An image state outside a metal in a parallel magnetic field

The image charge is 1, so v = 0.25/z. In atomic units H = −½ d²/dz² + V on the continuum z > 0, with a hard wall at 0 and V = −v + 0.000002z², for B = 0.002 and an orbit centred on the wall. Enclose E, the lowest level.

Bounds are rounded outwards (lower ones down, upper ones up), and coefficients so as to lower each tangent and raise the parabola; even an exact value may get a small safety margin. Gaps and percentages come from the printed numbers.

Since V ≥ −0.25/z, the Coulomb level with no nodes, n = 1, gives E ≥ −0.25²/(2·1²) = −1/32. V is convex in 1/z, so it lies above its tangent at z = 4.1, 0.0001 − 0.2503/z. Hence E ≥ 0.0001 − 0.2503²/(2·1²) ≥ −0.03123. V is concave in z², so it lies below the parabola −0.04166 + 0.0001735z² that touches at z = 9. Its frequency is ω = √0.000347, so E ≤ −0.04166 + 1.5ω ≤ −0.01371.

The positive function ψ = z (z + 350)^(11.55) exp(−0.283z) has
  Hψ/ψ = V − 0.0400445 + 0.25/z + 3.30165/(z + 350) − 60.92625/(z + 350)².
Interval arithmetic shows that this exceeds −0.0313 everywhere, so by Barta's theorem E does too.
Some values, each from the unrounded v:
z | V | tangent | parabola | Hψ/ψ
0.2 | −1.25 | −1.25 | −0.0417 | −0.0311
0.6 | −0.417 | −0.417 | −0.0416 | −0.0311
1 | −0.250 | −0.250 | −0.0415 | −0.0311
3 | −0.0833 | −0.0833 | −0.0401 | −0.0312
4 | −0.0625 | −0.0625 | −0.0389 | −0.0312
6 | −0.0416 | −0.0416 | −0.0354 | −0.0312
9 | −0.0276 | −0.0277 | −0.0276 | −0.0312
10 | −0.0248 | −0.0249 | −0.0243 | −0.0311
30 | −0.00653 | −0.00824 | 0.114 | −0.0300

Temple's E ≥ ⟨H⟩ − variance/(ρ − ⟨H⟩) needs a floor ρ under all but one level. The tangent at z = 15, with n = 2, gives 0.00134 − 0.2636²/(2·2²) ≥ −0.00735. That is used as ρ. The trial φ = z (1 − 0.01z)exp(−0.24z) has Hφ = z (−0.0311 + 0.000288z)exp(−0.24z) + (V + 0.25/z)φ, so ⟨H⟩ ≈ 0.03141 − 0.06266 + 0.00010 = −0.03115, the first term being kinetic, with variance 1.30e-9. Subtracting 1.30e-9/0.0238 gives E ≥ −0.03116.

Lehmann's and Ritz's bounds from z (1 + (α − 0.25)z)exp(−αz), with a geometric sequence of α chosen afresh in each row. The moments (uncertified) are Ritz's, and the variance is that of the mixture with the highest Temple bound. Gaps are relative to the last ⟨v⟩.
functions | first α | ratio | ⟨z⟩ | ⟨v⟩ | variance | lower | upper | gap/⟨v⟩ | seconds, given the α
1 | 0.24 | – | 5.98 | 0.0627 | 1.3e-9 | −0.031154530 | −0.031154474 | 8.9e-7 | 0.01
2 | 0.17 | 1.5 | 5.97 | 0.0627 | 1.2e-9 | −0.031154523 | −0.031154503 | 3.2e-7 | 0.02

So −0.031154523 ≤ E ≤ −0.031154503. Half of the variance comes from z < 18 with one function, and from z < 27 with 2. Relative to ⟨v⟩, the earlier lower bounds fall short of the best upper one by 0.15% (Coulomb), 0.12% (tangent) and 0.23% (Barta).

Varying B:
B | tangent | parabola | lower | upper
0.0007 | −0.03127 | −0.01385 | −0.031239 | −0.031238
0.0014 | −0.03127 | −0.01379 | −0.031204 | −0.031203
0.002 | −0.03123 | −0.01371 | −0.031155 | −0.031154
0.0028 | −0.03122 | −0.01356 | −0.031064 | −0.031063
0.0056 | −0.03102 | −0.01269 | −0.030526 | −0.030525